Ground-state conditions that use the Hamiltonian: 6 electrons in 5 orbitals of dimethylamine with the three bonds at N each 8° out of plane

Dimethylamine (C₂H₇N, SMILES CNC, with its heavy atoms numbered from the left), with the three bonds at N each 8° out of plane. Bond lengths in Å: N–C3 1.45; C3–H9 1.10. We keep 6 electrons in 5 localized RHF/6-31G orbitals, and freeze the other 20. Filled in the mean field: 1 = σ(N–C3), 2 = σ(C3–H9), 3 = p(N). Empty: 4 = σ*(N–C3), 5 = σ*(C3–H9).

H = Σ h_pq E_pq + ½ Σ (pq|rs)(E_pq E_rs − δ_qr E_ps), where E_pq = a_p†a_q + b_p†b_q, and a and b annihilate up and down electrons. Our bounds are for this finite model, defined by these rounded integrals, with h_pq = h_qp, (pq|rs) = (qp|rs) = (rs|pq) and all others zero. Repulsion integrals under 10 were replaced by their mean field. All energies are in millihartree.
h11 = −3351, h22 = −2628, h33 = −2619, h44 = −2349, h55 = −1793, h12 = −125, h13 = −36, h14 = −151, h15 = −39, h23 = 105, h24 = 110, h25 = −250, h34 = −58, h35 = −32, h45 = 56
(11|11) = 738, (11|22) = 391, (11|33) = 538, (11|44) = 668, (11|55) = 405, (22|22) = 682, (22|33) = 263, (22|44) = 423, (22|55) = 628, (33|33) = 665, (33|44) = 507, (33|55) = 276, (44|44) = 661, (44|55) = 438, (55|55) = 624
(12|12) = 14, (13|13) = 47, (14|14) = 168, (15|15) = 15, (24|24) = 23, (25|25) = 157, (34|34) = 26, (35|35) = 12, (45|45) = 24
(11|12) = 16, (11|14) = 60, (11|23) = −20, (11|24) = −33, (11|25) = 92, (11|34) = 13, (11|35) = 16, (11|45) = −10, (22|12) = 15, (22|13) = −19, (22|14) = −88, (22|15) = 24, (22|34) = 10, (22|35) = −33, (22|45) = −13, (33|13) = 28, (33|14) = 140, (33|23) = −10, (33|24) = −22, (33|25) = 39, (33|34) = 11, (33|35) = 52, (44|12) = 12, (44|14) = 28, (44|23) = −15, (44|24) = −24, (44|25) = 106, (44|34) = 11, (44|35) = 15, (55|13) = −12, (55|14) = −89, (55|15) = 17, (55|34) = 10, (55|35) = −32
(12|13) = −10, (12|15) = 12, (12|24) = −16, (12|25) = 10, (12|45) = −15, (13|34) = 29, (13|45) = 13, (14|25) = −37, (14|35) = 29, (15|24) = −13, (15|45) = −17, (23|25) = −15, (24|45) = 20

We want to raise a lower bound on the energy E of the lowest singlet by using that it is an eigenstate, and not just any state. The variational 2-RDM (two-electron reduced density matrix) lower bound, or bootstrap, is a semidefinite program. Its unknowns are the one- and two-body moments (expectation values), and it minimizes ⟨H⟩ under conditions that the true state meets. The moments that it finds, the minimizer, need not be those of any state. They can be taken real, and averaged over spin rotations. They obey the sum rules ⟨N⟩ = 6, ⟨E_pq N⟩ = 6⟨E_pq⟩ and ⟨S²⟩ = 0, with ⟨b_p†a_q S₊⟩ = 0 since S₊ = Σ a_p†b_p annihilates a singlet. The usual conditions are ⟨O†O⟩ ≥ 0 for every O that removes two electrons (the P condition), adds two (Q) or moves one (G), and each splits into a singlet and a triplet block by the spin of O. We first tried the removal, attachment and spin-flip conditions below on top of P, Q and G, with thresholds just under the exact ones, but together they closed under 1% of the gap. So, to give them more to do, we start with Q alone. At each step we try further conditions, going on to larger ones, up to a limit, if none gains much. We shortlist them by their results, and from that list keep the cheapest that gains at least nine tenths as much as the best.

For orbital 1, say, α1 = a1†a1, β1 = b1†b1, α1′ = 1 − α1, n1 = E11, m1 = 2 − n1, S1 is its spin, and z1, s1 and d1 project on zero, single and double occupation. A configuration lists the number of electrons in each orbital. The upper bound comes from a trial state, here the lowest singlet eigenvector, at −10497.879. Its main configurations, with their weights rounded down, are 22200 98.2%, 20202 0.83%, 02220 0.69%, 12111 0.08%, 11211 0.08%, 22020 0.02%. Numbers are computed in floating point unless they are called proved. Proved bounds are rounded outwards. Unproved energies and gains can be off by 1 in their last digit, as we round them so that they add up. Working uses the printed numbers, an expectation value given without working uses the unrounded moments, and a 0 may be a small number rounded.

Erdahl's T1 condition is ⟨O†O + OO†⟩ ≥ 0 for any sum O of products of three annihilators. The three-body terms cancel.
If O takes the state into sectors whose energies are all at least E + Δ, then ⟨O†[H, O]⟩ ≥ Δ⟨O†O⟩. With O a combination of single annihilators (removal) or creators (attachment), this is a matrix condition on the two-body moments, as in the extended Koopmans theorem. For spin flips, O is a combination of the a_p†b_q, and we add the same inequality for O†, which cancels the three-body terms.

We need proved thresholds Δ. The trial state proves E ≤ −10497.878, and P, Q, G and all of T1 prove these bounds on the neighbouring sectors, all rounded outwards.
Removing an electron gives a doublet, at least −10153.315. So removal energies are at least −10153.315 − (−10497.878) ≥ 344.
Adding an electron gives a doublet, at least −9877.063. So attachment energies are at least −9877.063 − (−10497.878) ≥ 620.
Flipping a spin gives a triplet, at least −10111.211. So spin-flip energies are at least −10111.211 − (−10497.878) ≥ 386.

Step 1. Q alone gives −10914.526, which leaves a gap of 416.647. We show a few of the moments, rounded, in units of 10⁻³. We mostly pick ones that differ a lot from the trial state's, or that a test below depends on.
moment | meaning | trial state | minimizer
d4 | σ*(N–C3) doubly occupied | 7 | −961
d5 | σ*(C3–H9) doubly occupied | 9 | −957
n4n5 | electrons in σ*(N–C3) times electrons in σ*(C3–H9) | 2 | 1935
S2·S4 | spin correlation of σ(C3–H9) and σ*(N–C3) | 0 | −25
S4·S5 | spin correlation of σ*(N–C3) and σ*(C3–H9) | 0 | −1443
E41 | an electron from σ(N–C3) to σ*(N–C3) | −5 | −241
E52 | an electron from σ(C3–H9) to σ*(C3–H9) | −1 | 240
Against the trial state, the minimizer changes the terms of H that move no electrons by −320.57. Among the others, it saves most on moving an electron from σ(C3–H9) to σ*(C3–H9) (−61.45), then an electron from σ(N–C3) to σ*(N–C3) (−61.15).

The largest Δ at which each condition holds in the trial state is 376 for removal, 637 for attachment and 507 for spin flips, and in the minimizer 358, 819 and −30. That leaves out the eigenvectors of the right-hand side's matrix with eigenvalues under 0.0001.

At each step we search separately for broken removal, attachment and spin-flip inequalities, and reserve up to two numbered tests for them in this step, and up to one in each later step, even if other kinds of test promise more. To find the other numbered tests, we scan thousands of simple inequalities at the minimizer, and pick a few that it breaks, favouring short ones with a large estimated gain.

(1) This tests the energy of flipping a spin in σ*(N–C3), with O = a4†b4. We write out the commutator's largest terms, with the moments as plain numbers, and add the others last.
⟨[O†, [H, O]]⟩ = ⟨64 S4·S5 + 89 E41n5 − (160/3) E42E54 + 37 E41E52 − (80/3) E52n4 − 28 E41n4 − 29 E41E53 + …⟩ = 64(−1.4427) + 89(0.2687) − (160/3)(−0.2396) + 37(0.2655) − (80/3)(−0.2748) − 28(−0.2412) − 29(−0.1656) + (−3.71) ≈ −30.64
⟨O†O + OO†⟩ = ⟨n4 − 2 d4⟩ = 1.9606
With Δ = 386, ⟨[O†, [H, O]]⟩ − Δ⟨O†O + OO†⟩ = −30.64 − 386(1.9606) ≈ −787.43, which is impossible. The trial state gives 2.24.

(2) Let F be the part of H on σ*(N–C3) and σ*(C3–H9), with the mean field of electrons outside (2 in orbital 1, 2 in orbital 2, 2 in orbital 3), which makes h44 = 630, h55 = 641 and h45 = 10.
Diagonalizing it for each number of electrons and spin that can occur there, and rounding down to eighths, shows that F is at least: (0, 0) 0, (1, ½) 624, (2, 0) 1731, (2, 1) 1685, (3, ½) 3384.5, (4, 0) 5531.
With X = n4 + n5 and T = S4 + S5, it follows that F ≥ L = 417 X + 224 X² − 23 T². This is a subsystem constraint.
As plain numbers, the minimizer has ⟨F⟩ = −286.45, ⟨X⟩ = 0.082, ⟨X²⟩ = 0.1162 and ⟨T²⟩ = 0.0531, so ⟨F − L⟩ = −286.45 − 417(0.082) − 224(0.1162) + 23(0.0531) ≈ −345.45, which is impossible. The trial state gives 3.

Three sets in braces give the orbitals for each of O's three factors. We can ask that a few orbitals have a positive reduced density matrix, with only the electron numbers and spins that the other orbitals can complete. Its higher moments are new unknowns, shared with any other condition on those orbitals.
A condition's cost is its number of Lagrange multipliers: one for an equation or inequality, and r(r + 1)/2 for each spin block with r rows, which makes 1000 for P, Q and G. Its least eigenvalue is that of its matrix at the current minimizer, in the moments' units, with a row for each distinct product of operators. Its gain is the rise in the bound when we add it and solve again. A density matrix has a row for each allowed state. Higher moments are chosen to make the least eigenvalue as large as possible, even where kept conditions share them.
To search for good orbitals for a type of condition, we estimate the gains of many choices, solve with up to three of the most promising, and list the best. Other candidates may just take the orbitals of a numbered test. In all we solve with 13 conditions, and list 11.
condition | cost | least eigenvalue | gain
(1) alone | 1 | – | 284.984
(2) alone | 1 | – | 334.272
density matrix of {4,5} | 15 | −479 | 342.229
attachment energies ≥ 620 | 15 | – | 0.000
removal energies ≥ 344 | 15 | – | 0.000
triplet P | 55 | 0 | 0.000
T1 on {4}{1,4}{2,3,4,5} | 61 | −994 | 353.463
singlet P | 120 | −991 | 388.078
triplet G | 325 | −996 | 391.366
singlet G | 325 | −1991 | 411.770
spin-flip energies ≥ 386 | 325 | – | 356.608
We keep singlet P, and the gap falls to 28.569.

Step 2.
moment | meaning | trial state | minimizer
z2 | σ(C3–H9) empty | 8 | 18
m1n5 | holes in σ(N–C3) times electrons in σ*(C3–H9) | 2 | 57
m2n4 | holes in σ(C3–H9) times electrons in σ*(N–C3) | 2 | 54
S2·S3 | spin correlation of σ(C3–H9) and p(N) | 0 | −1
E41E52 | electrons from σ(N–C3) to σ*(N–C3) and from σ(C3–H9) to σ*(C3–H9) | 46 | 406
With K = n4 + n5 electrons excited, ⟨K(K − 1)⟩/⟨K⟩ would be 1 for double excitations alone. It is 1.01 in the trial state and 2.86 in the minimizer, whose excitations come in larger bunches.

(3) An odd number of electrons in p(N) leaves a net spin. With Y = m3 − 1 and T = 2 S2 + S3, Y + 2Tz is odd, so its square is at least 1, and averaging over rotations gives 3Y² + 4T² ≥ 3.
⟨Y²⟩ = ⟨1 − m3 + 2 z3⟩ = 1000 − 5 + 2(1) = 997
⟨T²⟩ = ⟨3 s2 + ¾ s3 + 4 S2·S3⟩ = 3(−8) + ¾(3) + 4(−1) = −25.75
⟨3Y² + 4T² − 3⟩ = 3(997) + 4(−25.75) − 3000 = −112, which is impossible. The trial state gives 10.9.

T2 is like T1, but for products of a creator followed by two annihilators.
(4) This tests the amplitude for moving a pair from σ(C3–H9) to σ*(C3–H9) with the T2 operators u = b5†a2b4 and v = b2†b4a5, writing (u,v) for ⟨u†v + vu†⟩.
(u,u) = ⟨α2β4β5′ + α2′β4′β5⟩ = ⟨½ n4 − ¼ m2n4 + ¼ m2n5 − ¼ n4n5 − ⅓ S2·S4 + ⅓ S2·S5 − ⅓ S4·S5⟩ = ½(30) − ¼(54) + ¼(55) − ¼(51) − ⅓(1) + ⅓(0) − ⅓(5) = 0.5
(v,v) = ⟨β2′β4α5 + β2β4′α5′⟩ = ⟨1 − ½ m2 − ½ n4 − ½ n5 + ¼ m2n4 + ¼ m2n5 + ¼ n4n5 − ⅓ S2·S4 + ⅓ S2·S5 − ⅓ S4·S5⟩ = 1000 − ½(28) − ½(30) − ½(32) + ¼(54) + ¼(55) + ¼(51) − ⅓(1) + ⅓(0) − ⅓(5) = 993
(u,v) = ⟨a5†b5†b2a2⟩ = ⟨½ E52²⟩ = ½(−263) = −131.5
For O = 10u + v, (O,O) = 100(0.5) + 993 + 20(−131.5) = −1587, which is impossible. The trial state gives 767. Mixing in 1587/2354 ≈ 67% of the trial state would repair it, so alone it can close at most that much of the gap.

The stability condition is ⟨[O†, [H, O]]⟩ ≥ 0 for every combination O of the E_pq, which keeps N and S and so can't lower the energy.
We solve with 13 conditions, and list 11.
condition | cost | least eigenvalue | gain
(3) alone | 1 | – | 2.363
(4) alone | 1 | – | 4.899
(4) with any coefficients | 3 | −16 | 4.998
removal energies ≥ 344 | 15 | – | 0.000
attachment energies ≥ 620 | 15 | – | 0.000
triplet P | 55 | 0.02 | 0.000
T1 on {1,4}{1,4}{2,3,5} | 84 | −40 | 20.700
spin-flip energies ≥ 386 | 325 | – | 0.048
stability condition | 325 | – | 0.000
singlet G | 325 | −100 | 25.375
triplet G | 325 | −10 | 3.429
The last addition has cut the gain of spin-flip energies ≥ 386 from 356.608 to 0.048. We keep singlet G, and the gap falls to 3.194.

Step 3. The unit is now 10⁻⁴.
moment | meaning | trial state | minimizer
m1n5 | holes in σ(N–C3) times electrons in σ*(C3–H9) | 22 | 220
m2n4 | holes in σ(C3–H9) times electrons in σ*(N–C3) | 15 | 232
S2·S4 | spin correlation of σ(C3–H9) and σ*(N–C3) | 2 | 25
E41² | a pair from σ(N–C3) to σ*(N–C3) | −1669 | −1866
E51E42 | electrons from σ(N–C3) to σ*(C3–H9) and from σ(C3–H9) to σ*(N–C3) | 57 | 976
⟨K(K − 1)⟩/⟨K⟩ is 2.13, against 1.01 in the trial state.

(5) This tests the energy of flipping a spin in σ(N–C3) and σ(C3–H9), with O = a1†b1 + a2†b2.
⟨[O†, [H, O]]⟩ = ⟨−32 E51E42 + 32 E41E52 − 29 E41E53 + (296/3) E52E14 + 448 S1·S4 + (1256/3) S2·S5 + (148/3) E12E54 + …⟩ = −32(0.0976) + 32(0.0426) − 29(−0.0451) + (296/3)(−0.0077) + 448(−0.0015) + (1256/3)(−0.0013) + (148/3)(0.0063) + 0.6 ≈ −1.52
⟨O†O + OO†⟩ = ⟨m1 + m2 − 2 z1 − 2 z2 + (8/3) S1·S2⟩ = −0.0021
With Δ = 386, ⟨[O†, [H, O]]⟩ − Δ⟨O†O + OO†⟩ = −1.52 − 386(−0.0021) ≈ −0.71, which is impossible. The trial state gives 1.7. So alone it can close at most 0.71/2.41 ≈ 29% of the gap.

(6) The spin of σ*(N–C3) can couple to σ(C3–H9) only while that holds one electron, and S2·S4 is −¾ in a singlet and ¼ in a triplet. So S2·S4 ≤ ¼ s2.
⟨¼ s2 − S2·S4⟩ = ¼(−10) − 25 = −27.5, which is impossible. The trial state gives 0.5.

We solve with 11 conditions, and list 10.
condition | cost | least eigenvalue | gain
(6) alone | 1 | – | 0.498
(5) alone | 1 | – | 0.039
removal energies ≥ 344 | 15 | – | 0.000
attachment energies ≥ 620 | 15 | – | 0.000
(6) for every choice of orbitals | 20 | – | 0.561
triplet P | 55 | 2.7 | 0.000
T1 on {2,4}{2,4}{1,4,5} | 58 | −46 | 1.774
T1 on {1,4}{1,4}{2,3,5} | 84 | −71 | 1.734
triplet G | 325 | −93 | 2.008
spin-flip energies ≥ 386 | 325 | – | 0.077
We keep triplet G, and the gap falls to 1.186.

Step 4.
moment | meaning | trial state | minimizer
d4 | σ*(N–C3) doubly occupied | 75 | 82
m2n4 | holes in σ(C3–H9) times electrons in σ*(N–C3) | 15 | 44
n4n5 | electrons in σ*(N–C3) times electrons in σ*(C3–H9) | 20 | 52
E41² | a pair from σ(N–C3) to σ*(N–C3) | −1669 | −1719
E12E54 | electrons from σ(C3–H9) to σ(N–C3) and from σ*(N–C3) to σ*(C3–H9) | 89 | 121
Against the trial state, the minimizer changes the terms of H that move no electrons by +1.31. Among the others, it saves most on moving a pair from σ(N–C3) to σ*(N–C3) (−0.84), then a pair from σ(C3–H9) to σ*(C3–H9) (−0.67), then two electrons from σ(N–C3) and σ(C3–H9) to σ*(N–C3) and σ*(C3–H9) (−0.41).
⟨K(K − 1)⟩/⟨K⟩ is 1.21, against 1.01 in the trial state.

(7) This tests the amplitude for moving two electrons from σ(C3–H9) and σ*(N–C3) to σ(N–C3) and σ*(C3–H9) with the T2 operators u = b4†a1a4, v = b4†a2a5 and w = b5†a2a4.
(u,u) = ⟨α1α4β4′ + α1′α4′β4⟩ = ⟨½ n4 − d4 + ⅔ S1·S4⟩ = ½(175) − 82 + ⅔(−8) ≈ 0.2
(v,v) = ⟨α2β4′α5 + α2′β4α5′⟩ = ⟨½ n5 + ¼ m2n4 − ¼ m2n5 − ¼ n4n5 + ⅓ S2·S4 + ⅓ S2·S5 + ⅓ S4·S5⟩ = ½(196) + ¼(44) − ¼(365) − ¼(52) + ⅓(2) + ⅓(−2) + ⅓(−1) ≈ 4.4
(w,w) = ⟨α2α4β5′ + α2′α4′β5⟩ = ⟨½ n4 − ¼ m2n4 + ¼ m2n5 − ¼ n4n5 + ⅓ S2·S4 + ⅓ S2·S5 + ⅓ S4·S5⟩ = ½(175) − ¼(44) + ¼(365) − ¼(52) + ⅓(2) + ⅓(−2) + ⅓(−1) ≈ 154
(u,v) = ⟨a2†a5†a4a1⟩ = ⟨⅙ E21E54 − ⅙ E51E24⟩ = ⅙(6) − ⅙(5) ≈ 0.2
(u,w) = ⟨−a1†b5†b4a2⟩ = ⟨−⅓ E12E54 − ⅙ E52E14⟩ = −⅓(121) − ⅙(−80) = −27
(v,w) = ⟨−a5†b5†b4a4⟩ = ⟨−½ E54²⟩ = −½(44) = −22
For O = 4u + 2v + w, (O,O) = 16(0.2) + 4(4.4) + 154 + 16(0.2) + 8(−27) + 4(−22) = −126, which is impossible. The trial state gives 40.

We solve with 8 conditions, and list 7.
condition | cost | least eigenvalue | gain
(7) with any coefficients | 6 | −6.5 | 0.571
removal energies ≥ 344 | 15 | – | 0.000
attachment energies ≥ 620 | 15 | – | 0.000
T1 on {5}{1,2}{4,5} | 24 | −7.2 | 0.168
triplet P | 55 | 4.2 | 0.000
T1 on {2,4}{2,4}{1,4,5} | 58 | −3.5 | 0.083
spin-flip energies ≥ 386 | 325 | – | 0.000
We keep (7) with any coefficients, and the gap falls to 0.615.

Step 5.
moment | meaning | trial state | minimizer
m3 | holes in p(N) | 17 | 29
S3·S4 | spin correlation of p(N) and σ*(N–C3) | 0 | −6
E43 | an electron from p(N) to σ*(N–C3) | 60 | 332
E12E54 | electrons from σ(C3–H9) to σ(N–C3) and from σ*(N–C3) to σ*(C3–H9) | 89 | 108
E51E42 | electrons from σ(N–C3) to σ*(C3–H9) and from σ(C3–H9) to σ*(N–C3) | 57 | 146

(8) This tests the energy of adding an electron to p(N), σ*(N–C3) and σ*(C3–H9), with O = 7 a3† − a4† + a5†.
⟨O†[H, O]⟩ = ⟨1265 + 2346.5 E43 − 918 E41E53 + 12364 m3n4 − 1669.5 E53 − 10676 m3 − 573 E43² + …⟩ = 1265 + 2346.5(0.0332) − 918(−0.0629) + 12364(0.0032) − 1669.5(−0.0213) − 10676(0.0029) − 573(−0.0355) + 14.51 ≈ 1479.66
⟨O†O⟩ = ⟨2 + (49/2) m3 − ½ n4 − ½ n5 + 7 E43 − 7 E53 + E54⟩ = 2.4348
With Δ = 620, ⟨O†[H, O]⟩ − Δ⟨O†O⟩ = 1479.66 − 620(2.4348) ≈ −29.92, which is impossible. The trial state gives 47.38. So alone it can close at most 29.92/77.3 ≈ 39% of the gap.

(9) This tests the amplitude for moving two electrons from σ(C3–H9) and σ*(N–C3) to σ(N–C3) and σ*(C3–H9) with the T2 operators u = b2†a2a5, v = b2†a1a4, w = b1†a2a4 and x = b4†a2a5.
(u,u) = ⟨α2β2′α5 + α2′β2α5′⟩ = ⟨½ m2 − z2 + ⅔ S2·S5⟩ = 2
(v,v) = ⟨α1β2′α4 + α1′β2α4′⟩ = ⟨½ m1 − ¼ m1m2 − ¼ m1n4 + ¼ m2n4 + ⅓ S1·S2 + ⅓ S1·S4 + ⅓ S2·S4⟩ = 0
(w,w) = ⟨β1′α2α4 + β1α2′α4′⟩ = ⟨½ m2 − ¼ m1m2 + ¼ m1n4 − ¼ m2n4 + ⅓ S1·S2 + ⅓ S1·S4 + ⅓ S2·S4⟩ = 147
(x,x) = ⟨α2β4′α5 + α2′β4α5′⟩ = ⟨½ n5 + ¼ m2n4 − ¼ m2n5 − ¼ n4n5 + ⅓ S2·S4 + ⅓ S2·S5 + ⅓ S4·S5⟩ = 5
(u,v) = ⟨a2†a5†a4a1⟩ = ⟨⅙ E21E54 − ⅙ E51E24⟩ = 0
(u,w) = ⟨−a5†b1†b2a4⟩ = ⟨−⅓ E12E54 − ⅙ E52E14⟩ = −23
(u,x) = ⟨b4†b2α2′ − b4†b2α5⟩ = ⟨½ E42m2 − ⅓ E42n5 − ⅙ E52E45⟩ = 2
(v,w) = ⟨−a2†b2†b1a1⟩ = ⟨−½ E21²⟩ = −14
(v,x) = 0
(w,x) = ⟨−a4†b4†b1a5⟩ = ⟨−½ E41E45⟩ = 2
For O = 6u + 3v + w − x, (O,O) = 36(2) + 9(0) + 147 + 5 + 36(0) + 12(−23) − 12(2) + 6(−14) − 6(0) − 2(2) = −164, which is impossible. The trial state gives 33. So alone it can close at most 164/197 ≈ 83% of the gap.

Braces limit O to some orbitals. Doublet or quartet limits O to that spin.
We solve with 15 conditions, and list 12.
condition | cost | least eigenvalue | gain
(9) alone | 1 | – | 0.098
(8) alone | 1 | – | 0.013
(9) with any coefficients | 10 | −3.5 | 0.104
attachment energies ≥ 620 | 15 | – | 0.016
removal energies ≥ 344 | 15 | – | 0.000
T1 on {5}{1,2}{4,5} | 24 | −3.3 | 0.021
T1 on {2,3,5} | 37 | −1.3 | 0.025
T1 on {1,2}{4,5}{4,5} | 39 | −4.5 | 0.114
triplet P | 55 | 4.0 | 0.000
quartet T2 on {1,2,4}†{1,4,5}{2,4,5} | 171 | −5.3 | 0.243
T1 on {4,5}{1,2,4}{1,2,5} | 181 | −5.1 | 0.174
spin-flip energies ≥ 386 | 325 | – | 0.000
The last addition has raised the gain of attachment energies ≥ 620 from 0.000 to 0.016. We keep quartet T2 on {1,2,4}†{1,4,5}{2,4,5}, and the gap falls to 0.372.

How much does the threshold matter? The least spin-flip energy, from the sectors' lowest eigenvalues, is 504.8. We impose the spin-flip condition with several thresholds, valid or not.
Δ | bound at the start | with our other additions
286 | −10566.436 | −10498.251
386 | −10557.918 | −10498.251
512 | −10544.221 | −10498.206
557 | over 100 above the trial state | over 100 above the trial state
607 | over 100 above the trial state | over 100 above the trial state
From Δ = 557 on, a result lies above the trial state's −10497.879. So a threshold that is only guessed can give a false bound.

T2′ extends T2 by letting each of its two squares add its own single annihilators, on any of the same orbitals, to O.
Our five additions cost 947. Leaving out each addition in turn would lose 0.147, 9.091, 0.432, 0.002 and 0.243. For comparison, P, Q and G leave 1.186 alone, or 0.002 with all of T2′.

For the conditions that we kept, the Lagrange multipliers write H as a constant plus terms with nonnegative expectation values (a sum-of-squares certificate, too long to print). Rounding them and the trial state, checking in exact arithmetic and rounding the result outwards proves −10498.251 ≤ E ≤ −10497.878.
Evaluating the certificate in the trial state shows where the remaining gap is, rounded so as to add up: 0.076 in Q, 0.017 in singlet P, 0.129 in singlet G, 0.017 in triplet G, 0.015 in (7) with any coefficients and 0.118 in quartet T2 on {1,2,4}†{1,4,5}{2,4,5}.